From DQ towards DQG, one inequality at a time: doublet RuH, (9e, 7o)

The bond length is set to 1.59 Å. H is the Coulomb Hamiltonian of 9 electrons in the 7 natural orbitals of a ²B₂ CASSCF/def2-TZVP (core potential on Ru) solution, with 4 inner orbitals (2 a₁, 1 b₁, 1 b₂) kept full. This finite model is defined by its integrals in double precision, and its lower bounds say nothing about the continuum.

Orbitals (C2v labels; main atomic weights):
1 (a₁): σ; H 1s 58%, Ru 4d 34%
2 (b₁): Ru 4dπ
3 (a₂): Ru 4dδ
4 (b₂): Ru 4dπ
5 (a₁): on Ru; Ru 4d 84%, Ru 5s 14%
6 (a₁): on Ru; Ru 4d 58%, Ru 5s 38%
7 (a₁): σ*; Ru 5s 38%, H 1s 34%

The determinant Φ with occupations |2221200⟩ and unpaired spins up lies at −94.5542 hartree. E is H's lowest doublet eigenvalue, in millihartree (mEh) from there, and −E will be called the correlation energy. Starting from the DQ lower bound, how much does each short violated inequality of type G buy?

Energy bounds are rounded outwards (lower ones down, upper ones up). The gaps and percentages that follow come from the printed numbers.

⟨H⟩ is linear in the one- and two-electron density matrices (the moments), so its minimum under conditions that every state obeys is a lower bound, here certified in interval arithmetic. The minimizing moments are called the optimum. With annihilators a, occupations n = a†a and their total N, ⟨B†B⟩ ≥ 0 for any linear combination B of monomials aa (D), a†a† (Q) or a†a (G). With S_z = S = 1/2, the sum rules are ⟨X(N↑ − 5)⟩ = ⟨X(N↓ − 4)⟩ = ⟨XS₊⟩ = 0 for X = 1 or a†a.

Full CI (120 ²B₂ functions) gives a state Ψ with the leading weights |2221110⟩ 0.480, |2112120⟩ 0.170, |2221200⟩ 0.147, |2112210⟩ 0.116, |2221020⟩ 0.035, |2201220⟩ 0.016 and occupations 1.943, 1.703, 1.669, 1.297, 1.253, 1.079, 0.058. Φ has little weight in it, so the correlation energy here includes a change of configuration. Another doublet lies only about 0.55 mEh higher, so an optimum may resemble a mixture of states more than Ψ. Ψ proves E ≤ −75.3 and is numerically exact, so a lower bound's gap to that is its own slack. DQ gives E ≥ −203.5, a gap of 170% of the correlation energy, and DQG gives E ≥ −102.4 (36%, in 0.2 s). Each step below finds a few monomials that expose a violation in the last optimum, imposes the condition on all their combinations (a small block of its matrix), and minimizes again. Progress is given as a share of the way from DQ to DQG. Moments are uncertified, and those of the DQ optimum include the occupations 1.661, 1.649, 1.538, 1.623, 1.116, 1.076, 0.337.

Step 1. The optimum violates G on orbitals 5 [on Ru] and 7 [σ*]. For B = a†₅↑a₇↓, B†B = (1−n₅↑)n₇↓ = n₇↓ − n₅↑n₇↓ has the mean 0.004 in Ψ, but −0.140 in that optimum. Then E ≥ −203.3, up by 0.2, and 0.2% of the way.

Step 2. The optimum violates G on orbitals 2 [Ru 4dπ], 3 [Ru 4dδ], 4 [Ru 4dπ] and 6 [on Ru]. Take B₁ = a†₂↑a₆↑ and B₂ = a†₄↓a₃↓.
rounded mean of | Ψ | after step 1
B₁†B₁ = (1−n₂↑)n₆↑ = n₆↑ − n₂↑n₆↑ | 0.048 | 0.145
B₂†B₂ = n₃↓(1−n₄↓) = n₃↓ − n₃↓n₄↓ | 0.454 | −0.026
B₁†B₂ = a†₆↑a₂↑a†₄↓a₃↓ = −a†₄↓a†₆↑a₃↓a₂↑ | 0.060 | 0.201
The last column's −0.026 for B₂ is already impossible, and the cross term makes it worse. For B = B₁ − B₂, ⟨B†B⟩ = 0.145 − 0.026 − 2×0.201 = −0.283, against 0.382 in Ψ. Then E ≥ −203.2, up by 0.1, and 0.3% of the way.

Step 3. The optimum violates G on orbitals 2 [Ru 4dπ] and 3 [Ru 4dδ]. For B = a†₂↓a₃↓, B†B = (1−n₂↓)n₃↓ = n₃↓ − n₂↓n₃↓ has the mean 0.078 in Ψ, but −0.125 in that optimum. Then E ≥ −203.1, up by 0.1, and 0.4% of the way.

Step 4. The optimum violates G on orbitals 3 [Ru 4dδ] and 7 [σ*]. For B = a†₃↑a₇↓, B†B = (1−n₃↑)n₇↓ = n₇↓ − n₃↑n₇↓ has the mean 0.003 in Ψ, but −0.123 in that optimum. Then E ≥ −202.7, up by 0.4, and 0.8% of the way.

Step 5. The optimum violates G on orbitals 1 [σ], 5, 6 [on Ru] and 7 [σ*]. Take B₁ = a†₇↓a₅↓ and B₂ = a†₁↓a₆↓.
rounded mean of | Ψ | after step 4
B₁†B₁ = n₅↓(1−n₇↓) = n₅↓ − n₅↓n₇↓ | 0.381 | 0.225
B₂†B₂ = (1−n₁↓)n₆↓ = n₆↓ − n₁↓n₆↓ | 0.016 | 0.001
B₁†B₂ = a†₅↓a₇↓a†₁↓a₆↓ = a†₁↓a†₅↓a₇↓a₆↓ | 0.004 | 0.225
In the last column the cross term's size exceeds the Cauchy–Schwarz limit √(0.225×0.001) = 0.015. For B = B₁ − B₂, ⟨B†B⟩ = 0.225 + 0.001 − 2×0.225 = −0.224, against 0.389 in Ψ. Then E ≥ −201.6, up by 1.1, and 1.9% of the way.

Step 6. The optimum violates G on orbitals 1 [σ], 3 [Ru 4dδ] and 7 [σ*]. Take B₁ = a†₃↓a₁↓ and B₂ = a†₃↓a₇↓.
rounded mean of | Ψ | after step 5
B₁†B₁ = n₁↓(1−n₃↓) = n₁↓ − n₁↓n₃↓ | 0.230 | 0.387
B₂†B₂ = (1−n₃↓)n₇↓ = n₇↓ − n₃↓n₇↓ | 0.007 | −0.019
B₁†B₂ = (1 − n₃↓)a†₁↓a₇↓ | 0.000 | −0.276
The last column's −0.019 for B₂ is already impossible, and the cross term makes it worse. For B = B₁ + 2B₂, ⟨B†B⟩ = 0.387 − 4×0.019 − 4×0.276 = −0.793, against 0.258 in Ψ. Then E ≥ −200.5, up by 1.1, and 3.0% of the way.

Step 7. The optimum violates G on orbitals 1 [σ], 5, 6 [on Ru] and 7 [σ*]. Take B₁ = a†₆↑a₁↓ and B₂ = a†₅↑a₇↓.
rounded mean of | Ψ | after step 6
B₁†B₁ = n₁↓(1−n₆↑) = n₁↓ − n₁↓n₆↑ | 0.474 | 0.302
B₂†B₂ = (1−n₅↑)n₇↓ = n₇↓ − n₅↑n₇↓ | 0.004 | 0.000
B₁†B₂ = a†₁↓a₆↑a†₅↑a₇↓ = a†₁↓a†₅↑a₇↓a₆↑ | 0.001 | 0.193
In the last column B₂ has a mean square of about zero, which by Cauchy–Schwarz leaves no room for such a cross term. For B = B₁ − 2B₂, ⟨B†B⟩ = 0.302 + 4×0.000 − 4×0.193 = −0.470, against 0.486 in Ψ. Then E ≥ −199.5, up by 1.0, and 4.0% of the way.

Step 8. The optimum violates G on orbitals 1 [σ], 3 [Ru 4dδ] and 7 [σ*]. Take B₁ = a†₃↑a₁↓ and B₂ = a†₃↑a₇↓.
rounded mean of | Ψ | after step 7
B₁†B₁ = n₁↓(1−n₃↑) = n₁↓ − n₁↓n₃↑ | 0.092 | 0.064
B₂†B₂ = (1−n₃↑)n₇↓ = n₇↓ − n₃↑n₇↓ | 0.003 | 0.000
B₁†B₂ = (1 − n₃↑)a†₁↓a₇↓ | 0.000 | −0.125
In the last column B₂ has a mean square of about zero, which by Cauchy–Schwarz leaves no room for such a cross term. For B = B₁ + B₂, ⟨B†B⟩ = 0.064 + 0.000 − 2×0.125 = −0.186, against 0.095 in Ψ. Then E ≥ −199.0, up by 0.5, and 4.5% of the way.

Step 9. The optimum violates G on orbitals 6 [on Ru] and 7 [σ*]. For B = a†₆↑a₇↓, B†B = (1−n₆↑)n₇↓ = n₇↓ − n₆↑n₇↓ has the mean 0.012 in Ψ, but −0.082 in that optimum. Then E ≥ −198.6, up by 0.4, and 4.8% of the way.

Step 10. The optimum violates G on orbitals 2 [Ru 4dπ], 3 [Ru 4dδ], 4 [Ru 4dπ] and 6 [on Ru]. Take B₁ = a†₂↑a₆↓ and B₂ = a†₄↑a₃↓.
rounded mean of | Ψ | after step 9
B₁†B₁ = (1−n₂↑)n₆↓ = n₆↓ − n₂↑n₆↓ | 0.002 | 0.135
B₂†B₂ = n₃↓(1−n₄↑) = n₃↓ − n₃↓n₄↑ | 0.232 | 0.049
B₁†B₂ = a†₆↓a₂↑a†₄↑a₃↓ = −a†₄↑a†₆↓a₃↓a₂↑ | 0.021 | −0.188
In the last column the cross term's size exceeds the Cauchy–Schwarz limit √(0.135×0.049) = 0.081. For B = B₁ + B₂, ⟨B†B⟩ = 0.135 + 0.049 − 2×0.188 = −0.192, against 0.276 in Ψ. Then E ≥ −198.5, up by 0.1, and 4.9% of the way.

Some later steps, taken in the same way:
step | type | the block's lowest eigenvalue | E ≥ | of the way | gap over −E
15 | G | −0.057 | −197.8 | 5.6% | 163%
20 | G | −0.088 | −195.2 | 8.2% | 159%
30 | G | −0.033 | −192.6 | 11% | 156%
40 | G | −0.025 | −191.6 | 12% | 154%

At step 10, withdrawing the block of step 1, 2, 3, 4, 5, 6, 7, 8, 9 or 10 would cost under 0.1, 0.1, 0.1, under 0.1, 2.2, 1.0, 1.3, 0.5, 0.5 or 0.1 mEh. After step 40, the whole matrix still has an eigenvalue of −0.58 in G.